Staging in an intercalation compound, with V₂, V₃, V₄, W and μ

Each gallery of an infinite layered host is empty or full, n = 0 or 1, and full galleries must be at least 2 apart. The energy is the sum over i of w = V₂nᵢ₋₂nᵢ + V₃nᵢ₋₃nᵢ + V₄nᵢ₋₄nᵢ + Wnᵢ₋₄nᵢ₋₂nᵢ − μnᵢ. Bound the least energy per gallery, E₀, over all sequences, for (V₂, V₃, V₄, W, μ) = (7, 6, 1, 5, 5), (4, −3, −2, −2, 6) and (4, 1, −1, 4, 27).

A sequence is a walk v → v′ on 8 states, the last four symbols, and w(x) is the cost of appending x, with × if that is forbidden. For any function u, u(v′) − u(v) telescopes, so E₀ ≥ min [w + u(v′) − u(v)] over all steps. Any cycle's mean cost is an upper bound, and the best u reaches the minimum mean cycle.

For (7, 6, 1, 5, 5), no step is cheaper than appending 1 to 0000, so E₀ ≥ −5.

v | w(0) | w(1)
0000 | 0 | −5
0001 | 0 | ×
0010 | 0 | 2
0100 | 0 | 1
0101 | 0 | ×
1000 | 0 | −4
1001 | 0 | ×
1010 | 0 | 8

Write the state as abde. A linear program finds the best polynomial u of each degree.
Karp's algorithm finds the cycle (0001), which gives E₀ ≤ −1. Gaps are relative to the full range of the energy per gallery, from the minimum to the maximum mean cycle, 5.
Degree 1, 4 coefficients: u = (5d + 10e)/3 gives E₀ ≥ −5/3, a gap of 13%.
Degree 2, 7 coefficients: u = a + 2b + 3d + 4e − 5ad − 5ae − 6be gives E₀ ≥ −1. Then no excess Δ = w + u(v′) − u(v) + 1 is negative:

v | u | Δ(0) | Δ(1)
0000 | 0 | 1 | 0
0001 | 4 | 0 | ×
0010 | 3 | 0 | 0
0100 | 2 | 0 | 0
0101 | 0 | 0 | ×
1000 | 1 | 0 | 0
1001 | 0 | 4 | ×
1010 | −1 | 4 | 10

Δ vanishes along 0001 → 0010 → 0100 → 1000 → 0001, which repeats (0001), which is stage 4, so E₀ = (V₄ − μ)/4 = −1. Other cycles, such as (00001), have no excess either. In all, 6 steps on 5 states lie on such cycles. The largest eigenvalue of their adjacency matrix is the root 1.1673 of x⁵ − x − 1, whose logarithm, 0.155, is the residual entropy per gallery. Now vary μ alone. As E₀ is concave, certificates at the crossings and limits (not shown) prove the whole table.

a ground state | E₀ | range
(0) | 0 | μ ≤ 0
(00001) | −μ/5 | 0 ≤ μ ≤ 5
(0001) | (1 − μ)/4 | 5 ≤ μ ≤ 13
(000101) | (4 − μ)/3 | 13 ≤ μ ≤ 19
(00101) | (13 − 2μ)/5 | 19 ≤ μ ≤ 39
(01) | (13 − μ)/2 | μ ≥ 39

For (4, −3, −2, −2, 6), no step is cheaper than appending 1 to 0100, so E₀ ≥ −3 − 6 = −9.

v | w(0) | w(1)
0000 | 0 | −6
0001 | 0 | ×
0010 | 0 | −2
0100 | 0 | −9
0101 | 0 | ×
1000 | 0 | −8
1001 | 0 | ×
1010 | 0 | −6

Degree 1, 4 coefficients: u = 3d + 6e gives E₀ ≥ −3. Then no excess Δ = w + u(v′) − u(v) + 3 is negative:

v | u | Δ(0) | Δ(1)
0000 | 0 | 3 | 3
0001 | 6 | 0 | ×
0010 | 3 | 0 | 4
0100 | 0 | 3 | 0
0101 | 6 | 0 | ×
1000 | 0 | 3 | 1
1001 | 6 | 0 | ×
1010 | 3 | 0 | 0

Δ vanishes along 0101 → 1010 → 0101, which repeats (01), which is stage 2, so E₀ = (V₂ + V₄ + W − μ)/2 = −3. The only other such cycle, (001), shares no state with it, so there is no residual entropy. Now vary μ alone.

a ground state | E₀ | range
(0) | 0 | μ ≤ −3
(001) | (−3 − μ)/3 | −3 ≤ μ ≤ 6
(01) | −μ/2 | μ ≥ 6

For (4, 1, −1, 4, 27), no step is cheaper than appending 1 to 1000, so E₀ ≥ −1 − 27 = −28.

v | w(0) | w(1)
0000 | 0 | −27
0001 | 0 | ×
0010 | 0 | −23
0100 | 0 | −26
0101 | 0 | ×
1000 | 0 | −28
1001 | 0 | ×
1010 | 0 | −20

Karp's algorithm finds the cycle (01), which gives E₀ ≤ −10. Gaps are relative to the full range, 10.
Degree 1, 4 coefficients: u = (13a + 26b + 64d + 102e)/5 gives E₀ ≥ −51/5, a gap of 2.0%.
Degree 2, 7 coefficients: u = 3b + 9d + 19e + 3ad gives E₀ ≥ −10. Then no excess Δ = w + u(v′) − u(v) + 10 is negative:

v | u | Δ(0) | Δ(1)
0000 | 0 | 10 | 2
0001 | 19 | 0 | ×
0010 | 9 | 4 | 0
0100 | 3 | 7 | 0
0101 | 22 | 0 | ×
1000 | 0 | 10 | 1
1001 | 19 | 0 | ×
1010 | 12 | 1 | 0

Δ vanishes along 0101 → 1010 → 0101, which repeats (01), which is stage 2, so E₀ = (V₂ + V₄ + W − μ)/2 = −10. No other cycle ties. A cheapest fault, …(01) 00101 (01)…, pays 1 on 1010 → 0100. Now vary μ alone.

a ground state | E₀ | range
(0) | 0 | μ ≤ −1
(0001) | (−1 − μ)/4 | −1 ≤ μ ≤ 7
(001) | (1 − μ)/3 | 7 ≤ μ ≤ 10
(00101) | (5 − 2μ)/5 | 10 ≤ μ ≤ 25
(01) | (7 − μ)/2 | μ ≥ 25